Weighted clusters for the spin-1/2 XY model on the stacked breathing kagome lattice, J = (−1, −0.5, −0.3), Δ = 0

Spins 1/2 sit on the infinite stacked breathing kagome lattice (identical layers directly above each other). Its 3D cell has three sites (A1 to A3), and A2(1,−1,0) is A2 shifted by (1,−1,0) cells. Each cell's nine bonds form three symmetry classes:
class 1, J₁ = −1: A1–A2, A1–A3, A2–A3 (in a layer, making triangles)
class 2, J₂ = −0.5: A1–A2(1,−1,0), A1–A3(0,−1,0), A2–A3(−1,0,0) (in a layer, making triangles)
class 3, J₃ = −0.3: A1–A1(0,0,1), A2–A2(0,0,1), A3–A3(0,0,1) (between layers, making chains)
H = Σ J (SˣᵢSˣⱼ + SʸᵢSʸⱼ + Δ SᶻᵢSᶻⱼ) counts each bond once, with Δ = 0 and ħ = 1. Bound the ground-state energy per site, e.

Bounds are rounded outwards (lower ones down, upper ones up). Unless stated otherwise, gaps and percentages come from the printed numbers.

Let t₁, t₂, t₃ be the means of ⟨SˣSˣ + SʸSʸ⟩ over each class and z₁, z₂, z₃ those of ⟨SᶻSᶻ⟩ over each class. Then e = −t₁ − 0.5 t₂ − 0.3 t₃. One bond splits by its total Sᶻ, with levels −0.5, 0.5, 0 in class 1; −0.25, 0.25, 0 in class 2; −0.15, 0.15, 0 in class 3. Term by term, e ≥ −0.5 − 0.25 − 0.15 = −0.9000.

Any state bounds e from above. These repeat a unit along the given cell vectors, perhaps with commuting or disjoint gates on top, so that interval arithmetic can evaluate them on the infinite lattice.
optimized unit | repeated by | e ≤
three unentangled spins | (1,0,0) (0,1,0) (0,0,1) | −0.45 + 10⁻⁶
three spins with 9 commuting gates exp(−iθSᶻSᶻ), one a bond, in local axes | (1,0,0) (0,1,0) (0,0,1) | −0.4853
one 12-site cluster | (2,−2,0) (1,1,0) (0,0,1) | −0.4816
one 12-site cluster joined by three 4-site gates | (1,0,1) (1,−2,0) (0,0,2) | −0.4850

For Anderson's cluster bound, spread one cell's total couplings, −3 for t₁, −1.5 for t₂, −0.9 for t₃, 0 for z₁, 0 for z₂ and 0 for z₃, over the matching terms in a cluster, to make an operator W. Averaged over its symmetry copies, ⟨W⟩ = 3e in the ground state, so e ≥ λ/3 for its lowest eigenvalue λ. The weights can be tuned, and other terms added with weights that cancel over equivalent places, since neither changes that average. These are five of 38 clusters tried with tuned weights, each the best trade-off of bound and simplicity in its size range, except IV, picked as a weaker contrast:
I, A1 with its six neighbours and one further site: A1, A2, A3, A2(1,−1,0), A3(0,−1,0), A1(0,0,1), A1(0,0,−1), A2(0,−1,0)
II, a square with two of its 14 neighbours and four further sites: A1, A2, A2(0,0,1), A1(0,0,1), A3, A3(0,0,1), A1(0,1,0), A2(1,0,0), A1(0,1,1), A2(1,0,1)
III, a class-1 bond with its nine neighbours: A1, A2, A3, A3(−1,0,0), A3(0,−1,0), A1(−1,1,0), A2(1,−1,0), A1(0,0,1), A1(0,0,−1), A2(0,0,1), A2(0,0,−1)
IV, a class-3 bond with six of its ten neighbours and four further sites: A1, A1(0,0,1), A1(0,0,−1), A1(0,0,2), A2, A3, A2(0,0,1), A3(0,0,1), A3(0,−1,−1), A2(1,−1,−1), A3(0,−1,2), A2(1,−1,2)
V, a square with ten of its 14 neighbours: A1, A1(0,0,1), A3(0,−1,1), A3(0,−1,0), A2(1,−1,0), A2(1,−1,1), A2, A2(0,−1,0), A2(0,0,1), A2(0,−1,1), A3, A1(0,−1,0), A3(0,0,1), A1(0,−1,1)

The table has certified lower bounds on e, with the number of free weights in brackets. The gap is from a row's best bound to the best trial state's energy, relative to that energy's magnitude, 0.4853.
cluster | sites | bonds by class | equal weights | tuned weights | added pair terms | added four-site terms | gap | seconds
I | 8 | 4+3+2 | −0.5512 | −0.5265 (10) | −0.5249 (22) | −0.5234 (142) | 7.9% | 2
II | 10 | 6+6+5 | −0.5394 | −0.5194 (8) | −0.5181 (12) | not run | 6.8% | 0.9
III | 11 | 5+6+4 | −0.5650 | −0.5133 (8) | −0.5116 (16) | not run | 5.4% | 2
IV | 12 | 6+6+5 | −0.5580 | −0.5559 (8) | −0.5554 (16) | not run | 14% | 2
V | 14 | 12+6+7 | −0.5233 | −0.5089 (12) | −0.5045 (26) | not run | 4.0% | 9
On V, tuned weights close 38% of the gap from −0.5233 and added pair terms 12%. The 11 sites of III beat the 12 of IV by 0.0438.

Number the sites of V from 1 to 14. Each row's terms share its weight evenly.
for | terms | equal weight | mean in a ground state of that W | tuned weight
t₁ | 1–7, 2–9, 3–10, 4–8 | −1 | 0.288 | −1.632
t₁ | 1–11, 2–13, 3–14, 4–12 | −1 | 0.288 | −1.632
t₁ | 7–11, 8–12, 9–13, 10–14 | −1 | 0.344 | 0.264
t₂ | 1–4, 2–3 | −0.5 | 0.261 | −1.428
t₂ | 1–5, 2–6, 3–6, 4–5 | −1 | 0.296 | −0.072
t₃ | 1–2, 3–4 | −9/35 | 0.234 | −1.135
t₃ | 5–6 | −9/70 | 0.267 | 0.017
t₃ | 7–9, 8–10 | −9/35 | 0.252 | 0.109
t₃ | 11–13, 12–14 | −9/35 | 0.252 | 0.109
z₁ | 1–7, 2–9, 3–10, 4–8 | 0 | −0.048 | −0.213
z₁ | 1–11, 2–13, 3–14, 4–12 | 0 | −0.048 | −0.213
z₁ | 7–11, 8–12, 9–13, 10–14 | 0 | −0.095 | 0.426
z₂ | 1–4, 2–3 | 0 | −0.034 | −0.645
z₂ | 1–5, 2–6, 3–6, 4–5 | 0 | −0.056 | 0.645
z₃ | 1–2, 3–4 | 0 | −0.018 | −0.32
z₃ | 5–6 | 0 | −0.040 | −0.008
z₃ | 7–9, 8–10 | 0 | −0.036 | 0.164
z₃ | 11–13, 12–14 | 0 | −0.036 | 0.164
Equal weights let t₁ be 0.288 on 1–11 but 0.344 on the equivalent 7–11. Tuning gives these two terms the weights −0.41 and 0.066, and both means become 0.302 in a mixture of the tuned W's lowest states. For total Sᶻ = 0, 1, 2, 3, 4, W's lowest levels are −1.5265, −1.5264, −1.4906, −1.4018, −1.2371, and no other sector goes below the least of them. With these rounded weights, interval Cholesky factorization proves W ≥ −1.5265, so e ≥ −0.5089.

That optimum still tells apart operators that the lattice makes equivalent. Added terms equalize the sets (a), (b) and (c) in turn, each the best of up to four tried, using three of the 14 further free weights.
set | added terms | mean just before its turn | weight
(a) | SˣSˣ + SʸSʸ on 1–10, 2–8, 3–7, 4–9 | 0.228 | −0.26
(a) | SˣSˣ + SʸSʸ on 5–13, 5–14, 6–11, 6–12 | 0.246 | 0.26
(b) | SˣSˣ + SʸSʸ on 1–12, 2–14, 3–13, 4–11 | 0.246 | −0.33
(b) | SˣSˣ + SʸSʸ on 5–7, 5–8, 6–9, 6–10 | 0.262 | 0.33
(c) | Sᶻ₁Sᶻ₈, Sᶻ₂Sᶻ₁₀, Sᶻ₄Sᶻ₇, Sᶻ₃Sᶻ₉ | −0.010 | 0.31
(c) | Sᶻ₅Sᶻ₁₁, Sᶻ₆Sᶻ₁₃, Sᶻ₅Sᶻ₁₂, Sᶻ₆Sᶻ₁₄ | −0.027 | −0.31
The 18 earlier weights are now −1.85, −0.96, −0.19, −0.5, −1, −1.26, 0.05, 0.37, −0.06, −0.47, 0.51, −0.04, 0.39, −0.39, −0.49, 0, 0.5, −0.01. With this rounding, W ≥ −1.5212, so e ≥ −0.5071, a gain of 0.0018. With unrounded weights, the three steps bring 12%, 40% and 48% of the gain. The table's −0.5045 comes from a separate certificate, with all 26 free weights tuned to seven decimals.

The best lower bound is the table's entry for V with added pair terms, whose certificate isn't printed. So −0.5045 ≤ e ≤ −0.4853, which is 0.0353 to 0.0545 below the unentangled state's −0.45. Quantum Monte Carlo on 1080 sites at temperature 1/40 gives an uncertified −0.4885 ± 0.0002, 83% of the way from the lower bound to the upper.
uncertified mean | optimum of cluster V | best trial state | difference × coefficient in e
t₁ | 0.3010 | 0.2948 | 0.0062
t₂ | 0.2549 | 0.2422 | 0.0064
t₃ | 0.2534 | 0.2314 | 0.0066
z₁ | −0.0541 | −0.0489 | 0.0000
z₂ | −0.0254 | −0.0182 | 0.0000
z₃ | −0.0276 | −0.0098 | 0.0000
The last column adds up to 0.0192, which is cluster V's gap.

Retuning cluster III, without added terms, at other values of Δ gives these bounds, beside some of its uncertified means:
Δ | e ≥ | z₁ | z₂ | z₃
−0.6 | −0.5645 | −0.07 | −0.03 | −0.02
−0.4 | −0.5467 | −0.07 | −0.03 | −0.02
−0.2 | −0.5295 | −0.06 | −0.03 | −0.02
0.2 | −0.4980 | −0.06 | −0.03 | −0.02
0.4 | −0.4837 | −0.05 | −0.03 | −0.02
0.8 | −0.4594 | −0.03 | −0.02 | −0.02
Used as a trial state at another Δ, the original ground state has energy e + (−z₁ − 0.5 z₂ − 0.3 z₃)(Δ), which can't be below that row's bound. Since e ≤ −0.4853, Δ = 0.8 gives z₁ + 0.5 z₂ + 0.3 z₃ ≤ (−0.4594 + 0.4853)/(−0.8) ≤ −0.032 and Δ = −0.6 gives z₁ + 0.5 z₂ + 0.3 z₃ ≥ (−0.5645 + 0.4853)/0.6 ≥ −0.132.